Casimir bounds for spins 1/2 and 1 on a ring of 6 with a dangling site on each vertex

Sites 1…6 have spin s = 1/2; sites 7…12 have spin s = 1. H = Σ J Sᵢ·Sⱼ over 12 bonds:
J = 3 on 1–2, 1–6, 2–3, 3–4, 4–5, 5–6
J = −1 on 1–7, 2–8, 3–9, 4–10, 5–11, 6–12
Bound E₀, the lowest of its 46,656 energies, by splitting H into solvable pieces.

Bounds, including those in the coupled state's steps, are rounded outwards (lower ones down, upper ones up). Gaps, the slack and its shares come from the printed numbers.

If H is a sum of pieces, E₀ is at least the sum of their lowest eigenvalues. S(A) sums the spins on the sites A, so S(A)² = Σ s(s+1) + 2Σ Sᵢ·Sⱼ. Two such spins of sizes a and b, coupled to c (written a ⊗ b → c), have S(A)·S(B) = [c(c+1) − a(a+1) − b(b+1)]/2. Images are under the 12 symmetries generated by (2 6)(3 5)(8 12)(9 11) and (1 2 3 4 5 6)(7 8 9 10 11 12).

Minimizing each bond, E₀ ≥ −6×3×(1/2)×(1/2 + 1) − 6×(1/2)×1 = −16.5. That would need S₁·S(2,6) = −2×0.75 = −1.5, below its minimum −1.

A star is a site with some of its neighbours. A linear program shares the couplings among stars:
  1.5 S₁·S(2,6) ≥ −1.5×(1/2)×(1 + 1) = −1.5; likewise S₂·S(1,3), S₃·S(2,4), S₄·S(3,5), S₅·S(4,6) and S₆·S(1,5)
  −S₁·S₇ ≥ −(1/2)×1 = −0.5; likewise S₂·S₈, S₃·S₉, S₄·S₁₀, S₅·S₁₁ and S₆·S₁₂
Pairs in several pieces get their full J: 2×1.5 = 3 on 1–2 (and pairs equivalent by symmetry). So E₀ ≥ −6×1.5 − 6×0.5 = −12.

Any state's mean energy bounds E₀ from above. A collinear state with 2, 4, 6, 8, 10, 12 down satisfies every bond and gives −6×0.75 − 6×0.5 = −7.5. In a coupled state Sᵢ acts as gᵢS(A) (projection theorem), with g = 1 at first. Joining A to B adds the energy K times the product S(A)·S(B), where K = Σ J gᵢgⱼ over the bonds between them:
  Align S(2,6,12) to 2: g = 1/4 for s = 1/2 and 1/2 for s = 1, inner bonds −1×0.5 = −0.5.
  Align S(3,5,11) to 2: g = 1/4 for s = 1/2 and 1/2 for s = 1, inner bonds −1×0.5 = −0.5.
  Align S(7,9) to 2: g = 1/2.
  Align S(8,10) to 2: g = 1/2.
  S(3,5,11) with S₄, 2 ⊗ 1/2 → 3/2: product (3.75 − 6 − 0.75)/2 = −1.5, K = 2×3×(1/4) = 1.5, energy −2.25; g scales by (6 − 1.5)/3.75 = 6/5 and −1/5.
  S₁ with S(2,6,12), 1/2 ⊗ 2 → 3/2: product (3.75 − 0.75 − 6)/2 = −1.5, K = 2×3×(1/4) = 1.5, energy −2.25; g scales by (0.75 − 1.5)/3.75 = −1/5 and 6/5.
  S(1,2,6,12) with S(8,10), 3/2 ⊗ 2 → 7/2: product (15.75 − 3.75 − 6)/2 = 3, K = −1×(3/10)×(1/2) = −0.15, energy −0.45; g scales by (3.75 + 3)/15.75 = 3/7 and 4/7.
  S(3,4,5,11) with S(7,9), 3/2 ⊗ 2 → 7/2: product (15.75 − 3.75 − 6)/2 = 3, K = −1×(3/10)×(1/2) = −0.15, energy −0.45; g scales by (3.75 + 3)/15.75 = 3/7 and 4/7.
  S(1,2,6,8,10,12) with S(3,4,5,7,9,11), 7/2 ⊗ 7/2 → 0: product (0 − 15.75 − 15.75)/2 = −15.75, K = −2×1×(−3/35)×(2/7) + 2×3×(9/70)×(9/70) = 363/2450, energy < −2.333.
So E₀ ≤ −2×0.5 − 2×2.25 − 2×0.45 − 2.333 = −8.733, with S = 0.

method | certified E₀ | relative gap to −10.080
12 bonds | ≥ −16.500 | 64%
+ 24 stars | ≥ −12.000 | 19%
+ mixtures of S(A)², S(B)², S(A)·S(B) on pairs, ≤ 6 connected sites, stars or bicliques (<0.1 s) | ≥ −12.000 | 19%
SDP, ⟨O†O⟩ ≥ 0 for O linear in the spins (10 moments, <0.1 s) | ≥ −20.849 | 107%
SDP, O quadratic (194 moments, 0.3 s) | ≥ −10.175 | 0.94%
collinear | ≤ −7.500 | 26%
coupled | ≤ −8.733 | 13%
matrix-product state (48 multiplets kept, S = 0, 0.8 s) | ≤ −10.080 | 0

Uncertified ⟨Sᵢ·Sⱼ⟩, averaged over images, in the matrix-product state (coupled state in brackets): −0.426 (−0.337) on 1–2, 0.403 (0.445) on 1–7. The last split's slack, −10.08 + 12 = 1.92, divides among its pieces by how far their means in that state (from unrounded correlations) exceed their minima:
piece | mean | minimum | share with images
1.5 S₁·S(2,6) | −1.277 | −1.5 | 70%
−S₁·S₇ | −0.403 | −0.5 | 30%